Ten spin-polarized fermions on Haldane's sphere at 2l = 15 with dipolar repulsion

N = 10 spin-polarized fermions share the 16 orbitals of one Landau level on a sphere, a finite shell with l = 15/2. That is the value 2l = (3/2) N of the conjugate Laughlin ν = 2/3 state. With n_m the number of pairs of angular momentum 2l − m (m odd), and Haldane's pseudopotentials V_m as coefficients,
H = 2.5958 n₁ + 0.3602 n₃ + 0.1763 n₅ + 0.1173 n₇ + 0.0906 n₉ + 0.0769 n₁₁ + 0.0698 n₁₃ + 0.0672 n₁₅.
These are the rounded values for 10/r³ in the n = 0 Landau level, with r the chord in magnetic lengths ℓ and radius √(15/2). There is no neutralizing background. Bound the ground-state energy E.

Bounds are rounded outwards (lower ones down, upper ones up), and the certificate's constant down. Gaps come from the printed numbers, and the shares of the excess are rounded to sum to 100%.

The 8 numbers n_m ≥ 0 sum to 45. Spread evenly over the pair states they give 34.600, the mean energy of all 8,008 states. The occupations 0111110000111110 of the L_z orbitals give E ≤ 29.553. An unrestricted determinant (50 ms) gives E ≤ 28.684. The best vector in 338 occupation states (20 ms) gives E ≤ 26.351. Gaps to the best upper bound are given as shares of the 8.249 gained below that mean.

Minimizing ⟨H⟩ over mean n_m, under conditions that every state obeys, bounds E from below. The rank-k density multipole has the square G_k = 10 + 2 Σ R_k(m) n_m ≥ 0, where the 6j symbol in R_k(m) = 16(−1)^m{15/2 15/2 15−m; 15/2 15/2 k} makes it a polynomial in x = (15 − m)(16 − m)/127.5 − 1: R₁ = x, R₂ = (255 x² + 2 x − 85)/168. The six holes form h_m = n_m − (1/4) w_m ≥ 0 pairs in a channel of w_m states, so n₁ ≥ 29/4, n₃ ≥ 25/4, n₅ ≥ 21/4 and so on.
With G₁ alone, the minimum 8.533 has n₃ = 75/23 and n₅ = 960/23, where R₁ ≈ 0.224, −0.137 and G₁ = 0. Dually, with rounded multipliers, every V_m ≥ 0.2462 + 0.5097 R₁, and Σ R_k n_m ≥ −5, so E ≥ 45·0.2462 − 5·0.5097 ≥ 8.530.
With G₁ and G₂ alone, the minimum 11.914 has n₃ ≈ 27.72, n₅ ≈ 7.06 and n₁₅ = 225/22, where R₂ ≈ −0.427, −0.479, 1.000 and G₁ = G₂ = 0. Dually, again with rounded multipliers, every V_m ≥ 0.3410 + 0.4802 R₁ + 0.2064 R₂, so E ≥ 45·0.3410 − 5·0.6866 ≥ 11.912.
With G₁, …, G₃ alone, the minimum 20.466 has n₁ ≈ 4.13, n₃ ≈ 22.56, n₉ ≈ 15.81 and n₁₁ ≈ 2.50, where R₃ ≈ −0.282, −0.334, 0.268, −0.221 and G₁ = G₂ = G₃ = 0.
With G₁, …, G₄ alone, the minimum 20.618 has n₁ ≈ 4.21, n₃ ≈ 22.33, n₇ ≈ 0.0200, n₉ ≈ 17.40 and n₁₅ ≈ 1.04, where R₄ ≈ −0.470, 0.162, −0.156, −0.441, 1.000 and G₁ = G₂ = G₃ = G₄ = 0.
Each row gives the bound, and the multipole that its minimum violates most, both from unrounded n_m.
conditions | E ≥ | gap | worst multipole | time
G_k, k ≤ 1 | 8.533 | 216% | G₂ = −33 | <1 ms
G_k, k ≤ 2 | 11.914 | 175% | G₉ = −27 | <1 ms
G_k, k ≤ 3 | 20.466 | 71% | G₇ = −9.7 | <1 ms
G_k, k ≤ 4 | 20.618 | 69% | G₇ = −15 | <1 ms
G_k, k ≤ 5 | 20.618 | 69% | G₇ = −15 | <1 ms
G_k, k ≤ 6 | 20.618 | 69% | G₇ = −15 | <1 ms
G_k, k ≤ 8 | 21.926 | 54% | G₉ = −3.5 | <1 ms
G_k, k ≤ 10 | 22.915 | 42% | all ≥ 0 | 1 ms
all G_k, holes | 26.140 | 2.6% | all ≥ 0 | 2 ms

A rounded certificate for the full linear program subtracts
0.2215 G₁ + 0.0857 G₂ + 0.0168 G₁₀ + 0.0184 G₁₁ + 1.944 h₁ + 0.0162 h₉ + 0.0145 h₁₁
from H, leaving the constant 10.75527 and pair energies ≥ 0.34185. So E ≥ 45·0.34185 + 10.75527 ≥ 26.138. The best trial state's excess of 0.213 over that sits, by unrounded values, in G₁₁ (29%), G₂ (26%), G₁₀ (21%), h₉ (13%) and h₁₁ (9%), with the other 2% in smaller terms. The unrounded certificate, which isn't printed, proves the stronger 26.140.

For cubic O, O†O + OO† has no three-body part, so it constrains the n_m too. Its positivity for O = a†a†a† (T1: 18 blocks up to 3×3, 20 ms) gives 26.179 (gap 2.1%). Adding O = a†a†a (T2: 22 blocks up to 8×8, 50 ms) gives 26.299 (gap 0.63%). In all, 26.299 ≤ E ≤ 26.351, with the lower bound from the run with T2, whose own certificate isn't printed.

The mean n_m at each optimum, and the structure factor from all the unrounded n_m (uncertified):
m | x | spread evenly | linear program | + T1, T2 | best trial
1 | 0.65 | 10.88 | 7.25 | 7.25 | 7.25
3 | 0.22 | 9.38 | 10.27 | 11.85 | 12.34
5 | −0.14 | 7.88 | 13.31 | 9.52 | 8.38
7 | −0.44 | 6.38 | 4.33 | 5.87 | 6.10
9 | −0.67 | 4.88 | 3.25 | 4.23 | 4.96
11 | −0.84 | 3.38 | 2.25 | 3.29 | 3.52
13 | −0.95 | 1.88 | 2.99 | 2.48 | 2.03
15 | −1.00 | 0.38 | 1.35 | 0.51 | 0.42
G_k/10 for k = 1, …, 12, linear program: 0, 0, 0.17, 1.69, 0.23, 0.52, 0.47, 0.93, 0.22, 0, 0, 0.40.
+ T1, T2: 0.00, 0.05, 0.31, 1.10, 0.75, 0.61, 0.47, 0.36, 0.28, 0.19, 0.28, 0.33.
Best trial: 0.00, 0.07, 0.37, 0.89, 0.93, 0.66, 0.40, 0.29, 0.23, 0.26, 0.34, 0.40.

Adding ⟨H⟩ ≤ 26.352 (just above the upper bound) and extremizing each quantity proves that every ground state has 7.25 ≤ ⟨n₁⟩ ≤ 7.28, 11.74 ≤ ⟨n₃⟩ ≤ 12.45, 6.08 ≤ ⟨G₅⟩ ≤ 10.83 and G₁ ≤ 0.220. As L(L + 1) = 63.75 G₁, its angular momentum is L ≤ 3, out of a possible 30.